Free energy of the general five-state clock model on the pyrochlore lattice

The infinite pyrochlore lattice has sites A, B, C and D in each cell (x,y,z). The bonds are A–B, A–B(−1,0,0), A–C, A–C(0,−1,0), A–D, A–D(0,0,−1), B–C, B–C(1,−1,0), B–D, B–D(1,0,−1), C–D, C–D(0,1,−1) and their translates, where a bare letter means cell 0. Each site has an arrow at 0 to 4 times 72°. δᵢⱼ is 1 for parallel arrows, aᵢⱼ is 1 for arrows 72° apart, and both are otherwise 0. The Boltzmann weight has a factor 2^δᵢⱼ · (3/2)^aᵢⱼ for each bond. Z sums these weights on a box of N sites with free boundaries. Bound p = lim (ln Z)/N, which is −βf per site.

Bounds are rounded outwards (lower ones down, upper ones up). Gaps and percentages come from the printed numbers.

Give the states 0, 1, 2, 3, 4 independent probabilities (1/16, 1/16, 5/24, 11/24, 5/24) on every site. By Gibbs–Bogoliubov, p is at least any state's entropy plus its mean log weight, here 1.3577 + (117/128) ln 2 + 1.3255 ln(3/2), so p ≥ 2.5287.

Order the sites by z, then y, then x, then letter, and write the weight as a product of one factor W per site, which depends on that site and on a few earlier ones, its shield. Summing over the last site turns its W into a number R(shield), and so on backwards, so each site multiplies Z by between min R and max R. Moving a positive factor from some sites in one W to their translates in another leaves p unchanged, and can make R more even. Each site is numbered 0, and its shield 1, 2, … is the first k of its list.
A: B(−1,0,0), C(0,−1,0), D(0,0,−1), D(0,1,−1), C(1,−1,0), D(1,0,−1)
B: A, C(1,−1,0), D(1,0,−1), D(0,1,−1), D(1,1,−1), C(2,−1,0)
C: B, A, D(0,1,−1), D(0,2,−1), D(−1,2,−1), D(1,1,−1)
D: C, B, A, D(−1,0,0), D(1,−1,0), D(0,−1,0)
Shield states are listed up to rotations and reflections of all the spins together.

With nothing moved, only the sites that interact with site 0 matter.
A: W = 2^(δ₀₁ + δ₀₂ + δ₀₃) · (3/2)^(a₀₁ + a₀₂ + a₀₃), so R(000) = 8 + 2×27/8 + 2 = 67/4, R(001) = R(010) = R(011) = 6 + 9/2 + 3/2 + 1 + 9/4 = 61/4, R(002) = R(020) = R(022) = 4 + 27/8 + 2 + 3/2 + 9/4 = 105/8, R(012) = R(014) = R(021) = 2×3 + 9/2 + 2×3/2 = 27/2, R(013) = R(023) = R(024) = 2×3 + 2×9/4 + 2 = 25/2.
B: W = 2^(δ₀₁ + δ₀₂ + δ₀₃) · (3/2)^(a₀₁ + a₀₂ + a₀₃), so R(000) = 8 + 2×27/8 + 2 = 67/4, R(001) = R(010) = R(011) = 6 + 9/2 + 3/2 + 1 + 9/4 = 61/4, R(002) = R(020) = R(022) = 4 + 27/8 + 2 + 3/2 + 9/4 = 105/8, R(012) = R(014) = R(021) = 2×3 + 9/2 + 2×3/2 = 27/2, R(013) = R(023) = R(024) = 2×3 + 2×9/4 + 2 = 25/2.
C: W = 2^(δ₀₁ + δ₀₂ + δ₀₃) · (3/2)^(a₀₁ + a₀₂ + a₀₃), so R(000) = 8 + 2×27/8 + 2 = 67/4, R(001) = R(010) = R(011) = 6 + 9/2 + 3/2 + 1 + 9/4 = 61/4, R(002) = R(020) = R(022) = 4 + 27/8 + 2 + 3/2 + 9/4 = 105/8, R(012) = R(014) = R(021) = 2×3 + 9/2 + 2×3/2 = 27/2, R(013) = R(023) = R(024) = 2×3 + 2×9/4 + 2 = 25/2.
D: W = 2^(δ₀₁ + δ₀₂ + δ₀₃) · (3/2)^(a₀₁ + a₀₂ + a₀₃), so R(000) = 8 + 2×27/8 + 2 = 67/4, R(001) = R(010) = R(011) = 6 + 9/2 + 3/2 + 1 + 9/4 = 61/4, R(002) = R(020) = R(022) = 4 + 27/8 + 2 + 3/2 + 9/4 = 105/8, R(012) = R(014) = R(021) = 2×3 + 9/2 + 2×3/2 = 27/2, R(013) = R(023) = R(024) = 2×3 + 2×9/4 + 2 = 25/2.
Hence 25/2 × 25/2 × 25/2 × 25/2 ≤ e^(4p) ≤ 67/4 × 67/4 × 67/4 × 67/4, and 2.525 ≤ p ≤ 2.819.

At k = 3, move factors from 2,3 of D to 0,1 of B; 1,2 of D to 0,1 of C and 1,3 of D to 0,2 of C.
A: W = 2^(δ₀₁ + δ₀₂ + δ₀₃) · (3/2)^(a₀₁ + a₀₂ + a₀₃), so R(000) = 8 + 2×27/8 + 2 = 67/4, R(001) = R(010) = R(011) = 6 + 9/2 + 3/2 + 1 + 9/4 = 61/4, R(002) = R(020) = R(022) = 4 + 27/8 + 2 + 3/2 + 9/4 = 105/8, R(012) = R(014) = R(021) = 2×3 + 9/2 + 2×3/2 = 27/2, R(013) = R(023) = R(024) = 2×3 + 2×9/4 + 2 = 25/2.
B: W = 2^(δ₀₁ + δ₀₂ + δ₀₃) · (3/2)^(a₀₁ + a₀₂ + a₀₃) · (8/7)^δ₀₁ · (12/11)^a₀₁, so R(000) = 64/7 + 2×81/22 + 2 = 1425/77, R(001) = R(010) = 2575/154, R(002) = R(020) = 1094/77, R(011) = 5105/308, R(012) = R(021) = 2229/154, R(013) = R(024) = 4129/308, R(014) = 1131/77, R(022) = 4267/308, R(023) = 16/7 + 2×27/11 + 2×3 = 1016/77.
C: W = 2^(δ₀₁ + δ₀₂ + δ₀₃) · (3/2)^(a₀₁ + a₀₂ + a₀₃) · (8/7)^(δ₀₁ + δ₀₂) · (12/11)^(a₀₁ + a₀₂), so R(000) = 10.449 + 2×4.017 + 2 ≈ 20.48, R(001) = 18.37, R(002) = 15.42, R(010) = R(011) = 18.18, R(012) = R(014) = 15.76, R(013) = 14.39, R(020) = R(022) = 14.96, R(021) = 15.49, R(023) = R(024) = 2.29 + 2.68 + 3.43 + 3.27 + 2.45 = 14.12.
D: W = 2^(δ₀₁ + δ₀₂ + δ₀₃) · (3/2)^(a₀₁ + a₀₂ + a₀₃) · (7/8)^(δ₁₂ + δ₁₃ + δ₂₃) · (11/12)^(a₁₂ + a₁₃ + a₂₃), so R(000) = 5.36 + 2×2.26 + 2×0.67 = 11.22, R(001) = R(010) = R(011) = 4.41 + 3.31 + 1.10 + 0.74 + 1.65 = 11.21, R(002) = R(020) = R(022) = 3.50 + 2.95 + 1.75 + 1.31 + 1.97 = 11.48, R(012) = R(014) = R(021) = 2×2.52 + 3.78 + 2×1.26 = 11.34, R(013) = R(023) = R(024) = 2×2.750 + 2×2.063 + 1.833 ≈ 11.46.
Hence, rounding outwards, 25/2 × 1016/77 × 14.11 × 11.21 ≤ e^(4p) ≤ 67/4 × 1425/77 × 20.49 × 11.49, and 2.542 ≤ p ≤ 2.800.

Next, arbitrary moved factors are optimized for each side separately, the lower one by a local search. The upper bound is then the Markov entropy decomposition, which replaces the entropy per site by that of a site given its shield. Gaps are relative to Δ = p − 2.5119, the gain over uniformly random states, which is 0.140 at the midpoint of the best bounds.
k | shield states | p ≥ | p ≤ | gap/Δ | time
3 | 52 | 2.581 | 2.731 | 107% | 0.2 s
4 | 252 | 2.599 | 2.704 | 75% | 0.9 s
5 | 1,252 | 2.610 | 2.698 | 63% | 5 s
6 | 6,252 | 2.629 | 2.674 | 32% | 4 s

The Bethe approximation, 2.6189, lies 7.2% of Δ below the best lower bound. At k = 4, the upper bound is 2.819 with nothing moved, no better with one-site factors, 2.705 with pairs and 2.704 with triples, as with all factors.

The local distribution that attains the k = 6 upper bound has, uncertified, ⟨δᵢⱼ⟩ = 0.371 and ⟨aᵢⱼ⟩ = 0.436, against 0.305 and 0.442 in the product state. With the weight (3/2)^(aᵢⱼ) changed to w^(aᵢⱼ), the bounds on p are these.
w | product state ≥ | k = 4 ≥ | k = 4 ≤
8/7 | 2.210 | 2.290 | 2.411
5/4 | 2.293 | 2.384 | 2.492
4/3 | 2.374 | 2.457 | 2.561
3/2 | 2.528 | 2.599 | 2.704
5/3 | 2.670 | 2.740 | 2.846
2 | 2.925 | 3.006 | 3.114
3 | 3.510 | 3.649 | 3.778